Electrons at fillings 2/9, 2/5 and 5/7 of the lowest Landau level, above a metal gate

Spin-polarized electrons on the infinite plane are confined to the lowest Landau level, with ν particles per flux quantum. Lengths are in magnetic lengths ℓ, and energies in e²/ℓ. A metal plane at distance 1 gives each charge an opposite image. The pair potential is v(r) = 1/r − 1/√(r² + 4), with transform v̂(k) = 2π(1 − exp(−2k))/k. We bound ε, the least interaction energy per particle less the uniform mean field, in this projected model.

Bounds are rounded outwards: lower ones and their terms down, and upper ones (the trial states' energies) up. Gaps and percentages come from the printed numbers.

The guiding centres Rⱼ have a structure factor s = ⟨|Σⱼ exp(ik·Rⱼ)|²⟩/N ≥ 0, averaged over angles and without the mean density's peak. Write x = k² and [f] = ∫s f exp(−x/2) dx. A particle has on average aₘ = 2ν − 2(−1)ᵐ + [Lₘ] ≥ 0 partners of relative angular momentum m, with Laguerre's Lₘ(x). The statistics make aₘ = 0 for even m. Pairs of holes can't be negative in number either, so aₘ ≥ 8 − 4/ν for odd m. With U = v̂/(4π), ε = ε₀ + [U]/2, where ε₀ = −½∫U exp(−x/2) dx = −0.415973, rounded down. Since s ≥ 0, any W ≤ U has [W] ≤ [U]. A certificate is a W whose moment the constraints bound from below. Interval arithmetic proves each inequality for all x > 0.

Those are the pair constraints. For three-fermion operators O, ⟨O†O + OO†⟩ ≥ 0 gives matrix conditions on the same unknowns. T2 is for a pair with odd m and a hole with angular momentum j about it, up to some m + j. Its diagonal is aₘ/4 + [ψ] ≥ 1, where ψ = 2(i!/(i + l)!) xˡ Lᵢ⁽ˡ⁾(x)² exp(−x/2), i = min(m, j) and l = |m − j|. T1 is for three particles, up to some total angular momentum, and starts with 3a₁ + a₃ ≥ 16 − 16/(3ν).

ν = 2/9.
W = 0.4305L₀ + 0.0762L₁ + 0.0202L₂ + 0.0053L₃ = 0.5322 − 0.1325x + 0.0361x²/2 − 0.0053x³/6 ≤ U

x | 0.5 | 1 | 1.9 | 4 | 7.7 | 10 | 15
U | 0.5352 | 0.4323 | 0.3397 | 0.2454 | 0.1795 | 0.1578 | 0.1290
W | 0.4704 | 0.4169 | 0.3396 | 0.2345 | 0.1789 | 0.1289 | −0.3753

So [W] = 0.7384 − 1.0644ν + 0.0762a₁ + 0.0053a₃, and ε ≥ −0.41598 + 0.25093 = −0.16505.

ν = 2/5.
W = 0.4073L₀ + 0.0622L₁ + 0.0144L₂ + 0.0035L₃ = 0.4874 − 0.1015x + 0.0249x²/2 − 0.0035x³/6 ≤ U

x | 0.5 | 1 | 2 | 2.8 | 4 | 7.2 | 10 | 15
U | 0.5352 | 0.4323 | 0.3327 | 0.2883 | 0.2454 | 0.1855 | 0.1578 | 0.1290
W | 0.4397 | 0.3978 | 0.3295 | 0.2880 | 0.2433 | 0.1843 | 0.1341 | −0.2026

So [W] ≥ 0.33141 + 0.0517a₁ + 0.0035(3a₁ + a₃ − 8/3), and ε ≥ −0.41598 + 0.16570 = −0.25028.

ν = 5/7.
W = 0.4294L₀ + 0.0747L₁ + 0.0209L₂ + 0.006L₃ + 0.0014L₄ + 0.0002L₅ = 0.5326 − 0.1411x + 0.0493x²/2 − 0.0136x³/6 + 0.0024x⁴/24 − 0.0002x⁵/120 ≤ U

x | 0.5 | 1 | 2.2 | 4 | 7.8 | 10 | 15 | 20.1
U | 0.5352 | 0.4323 | 0.3197 | 0.2454 | 0.1784 | 0.1578 | 0.1290 | 0.1115
W | 0.4679 | 0.4140 | 0.3196 | 0.2414 | 0.1781 | 0.1533 | 0.1092 | 0.1030

So [W] ≥ 0.174902 + 0.0747(a₁ − 12/5) + 0.006(a₃ − 12/5) + 0.0002(a₅ − 12/5), and ε ≥ −0.415973 + 0.087451 = −0.328522.

Upper bounds come from Hartree–Fock states. Uniform occupation gives νε₀, and each density wave adds its direct energy less its exchange.

State | ν = 2/9 | ν = 2/5 | ν = 5/7
uniform occupation | −0.0924 | −0.1663 | −0.29712
stripes | −0.1396 (period 4.4) | −0.2140 (period 3.9) | −0.31699 (period 4.2)
triangular Wigner crystal | −0.1545 | −0.2238 | −0.32288 (of holes)
triangular crystal of 2-particle bubbles | −0.1090 | −0.2065 | −0.30900 (of holes)

Optimized lower bounds follow, first from the pair constraints up to a given m, and last with one group of them left out.

Constraints | ν = 2/9 | ν = 2/5 | ν = 5/7 | Time
s ≥ 0 alone | −0.4160 | −0.4160 | −0.41598 | –
m ≤ 1 | −0.1833 | −0.2560 | −0.33361 | 0.06 s
m ≤ 3 | −0.1649 | −0.2526 | −0.32875 | 0.05 s
m ≤ 5 | −0.1621 | −0.2513 | −0.32849 | 0.06 s
m ≤ 7 | −0.1619 | −0.2513 | −0.32837 | 0.08 s
m ≤ 11 | −0.1618 | −0.2508 | −0.32831 | 0.2 s
m ≤ 15 | −0.1617 | −0.2507 | −0.32827 | 0.1 s
m ≤ 19 | −0.1616 | −0.2507 | −0.32826 | 0.2 s
pairs and T1 to 15 | −0.1616 | −0.2493 | −0.32826 | 0.2 s
pairs and T2 to 4 | −0.1616 | −0.2507 | −0.32826 | 0.2 s
pairs and T2 to 10 | −0.1613 | −0.2454 | −0.32726 | 0.5 s
pairs and T1 to 15 and T2 to 16 | −0.1604 | −0.2446 | −0.32687 | 1.2 s
m ≤ 19 without the statistics' zeros | −0.1617 | −0.2525 | −0.32840 | –
m ≤ 19 without aₘ ≥ 0 | −0.2195 | −0.2644 | −0.32826 | –
m ≤ 19 without hole pairs | – | – | −0.34380 | –

With gaps relative to the best trial state's gain over uniform occupation:
At ν = 2/9, −0.1604 ≤ ε ≤ −0.1545 (9.5%); T1 and T2 close 17% of the gap that pairs leave.
At ν = 2/5, −0.2446 ≤ ε ≤ −0.2238 (36%); T1 and T2 close 23% of the gap that pairs leave.
At ν = 5/7, −0.32687 ≤ ε ≤ −0.32288 (15%); T1 and T2 close 26% of the gap that pairs leave.

The first amplitudes at the relaxations' optima are uncertified, and 0 means under 0.0005.

m | 1 | 3 | 5 | 7
pseudopotential Vₘ | 0.133 | 0.0399 | 0.0202 | 0.0126
ν = 2/9: aₘ with pair constraints | 0 | 0 | 0 | 3.39
with T1 and T2 | 0 | 0 | 1.12 | 1.01
in the best trial state | 0.03 | 0.31 | 1.03 | 1.64
ν = 2/5: aₘ with pair constraints | 0 | 2.04 | 4.32 | 0.13
with T1 and T2 | 0.05 | 3.02 | 1.71 | 0.71
in the best trial state | 0.58 | 2.01 | 2.11 | 1.28
ν = 5/7: aₘ with pair constraints | 2.40 | 2.40 | 3.49 | 3.83
with T1 and T2 | 2.40 | 2.62 | 3.42 | 2.88
in the best trial state | 2.45 | 2.76 | 3.12 | 3.10